Two strictly correlated electrons in a dot of 16 squares

In the continuous plane, the density ρ is constant on unit squares, listed with their lowest corners: A (0,0) 0.05, B (1,0) 0.1, C (2,0) 0.15, D (1,1) 0.15, E (2,1) 0.3, F (1,2) 0.15, G (2,2) 0.15, H (3,2) 0.1, J (4,2) 0.05, K (1,3) 0.3, L (2,3) 0.15, M (1,4) 0.1, P (2,4) 0.1, Q (3,4) 0.05, R (1,5) 0.05, Y (3,5) 0.05. Pairs at distance d repel with w = 1/√(d² + 1). V is the least mean repulsion of any plan, a joint distribution of the 2 positions with density ρ.

Bounds on V are rounded outwards (lower ones down, upper ones up), and the constant κ is rounded up. Gaps come from the printed numbers.

With ∫rρ = (4.35, 5.2) and ∫r²ρ ≈ 28.53, the mean d² of a pair is at most about 2(28.53 − 45.96/2) = 11.1, which would need a fixed centre of mass. As w is falling and convex in d², V ≥ 0.287.

A plan on cell centres becomes a continuous one, with the same distances, when all particles slide together across their cells. This one gives V ≤ 0.339:
probability | cells | d² | repulsion, rounded
0.05 | AG | 8 | 0.333
0.1 | BL | 10 | 0.302
0.1 | CK | 10 | 0.302
0.05 | CL | 9 | 0.316
0.1 | DP | 10 | 0.302
0.05 | DQ | 13 | 0.267
0.2 | EK | 5 | 0.408
0.1 | EM | 10 | 0.302
0.1 | FH | 4 | 0.447
0.05 | FJ | 9 | 0.316
0.05 | GR | 10 | 0.302
0.05 | GY | 10 | 0.302

For a lower bound, take any plan and round each coordinate up or down at random, independently and without bias, to a mesh of spacing h. That adds a variance of h²/6 on average, so if w″ ≤ κ the repulsion rises by at most κh²/6 for each pair and axis, or κh²/3 in all. Here w″ peaks at d² = 1.5, and κ = 0.203 suffices. Whatever the plan, each cell's weight goes equally to its corners, giving node occupations m. So for any potential u on the nodes, the rounded plan costs at least the mesh bound, Σmu + min(repulsion − Σu), minimized over all their configurations. For h = 1, with an optimal u rounded:
y = 0, x = 0, 1, 2, 3: m = 0.0125, 0.0375, 0.0625, 0.0375; u = 0.001, 0.036, 0.05, 0.036
y = 1, x = 0, 1, 2, 3: m = 0.0125, 0.075, 0.175, 0.1125; u = 0.048, 0.114, 0.157, 0.142
y = 2, x = 1, 2, 3, 4, 5: m = 0.075, 0.1875, 0.1375, 0.0375, 0.0125; u = 0.189, 0.231, 0.213, 0.11, 0.036
y = 3, x = 1, 2, 3, 4, 5: m = 0.1125, 0.1875, 0.1, 0.0375, 0.0125; u = 0.204, 0.278, 0.232, 0.125, 0.05
y = 4, x = 1, 2, 3, 4: m = 0.1, 0.1625, 0.075, 0.0125; u = 0.133, 0.172, 0.157, 0.091
y = 5, x = 1, 2, 3, 4: m = 0.0375, 0.0625, 0.05, 0.025; u = 0.067, 0.098, 0.083, 0.049
y = 6, x = 1, 2, 3, 4: m = 0.0125, 0.0125, 0.0125, 0.0125; u = 0.017, 0.024, 0.017, 0
Rounded down, Σmu is 0.3222 and the minimum is −0.0128, with particles at (2, 2) and (4, 6).

Finer meshes, with upper bounds from sliding plans across cells of side h (the best of which stands for V in gap/V), give
h | nodes | mesh bound | κh²/3, rounded up | V ≥ | V ≤ | gap/V | time
1 | 30 | 0.309 | 0.068 | 0.241 | 0.339 | 30% | 0.02 s
1/2 | 91 | 0.3184 | 0.0170 | 0.3014 | 0.3252 | 7.4% | 0.03 s
1/3 | 184 | 0.3197 | 0.0076 | 0.3121 | 0.3229 | 3.4% | 0.07 s
1/4 | 309 | 0.3203 | 0.0043 | 0.3160 | 0.3222 | 1.9% | 0.2 s
1/6 | 655 | 0.32070 | 0.00188 | 0.31882 | 0.32153 | 0.84% | 0.4 s
1/8 | 1129 | 0.32084 | 0.00106 | 0.31978 | 0.32133 | 0.48% | 2 s

Averages over the finest plan (uncertified):
one electron in | its partner's position | distance
A, around (0.5, 0.5) | (2.7, 2.7) | 3.1
B, around (1.5, 0.5) | (2.4, 3.3) | 2.9
C, around (2.5, 0.5) | (1.8, 3.3) | 2.9
D, around (1.5, 1.5) | (2.9, 4.0) | 2.9
E, around (2.5, 1.5) | (1.7, 4.2) | 2.9
F, around (1.5, 2.5) | (3.9, 3.1) | 3.0
G, around (2.5, 2.5) | (1.3, 2.9) | 3.2
H, around (3.5, 2.5) | (1.1, 2.5) | 2.5
J, around (4.5, 2.5) | (1.5, 2.6) | 3.0
K, around (1.5, 3.5) | (2.7, 1.2) | 2.8
L, around (2.5, 3.5) | (1.6, 0.8) | 2.9
M, around (1.5, 4.5) | (2.5, 1.7) | 3.0
P, around (2.5, 4.5) | (2.0, 1.5) | 3.1
Q, around (3.5, 4.5) | (1.5, 2.0) | 3.2
R, around (1.5, 5.5) | (2.4, 2.2) | 3.5
Y, around (3.5, 5.5) | (2.0, 2.3) | 3.6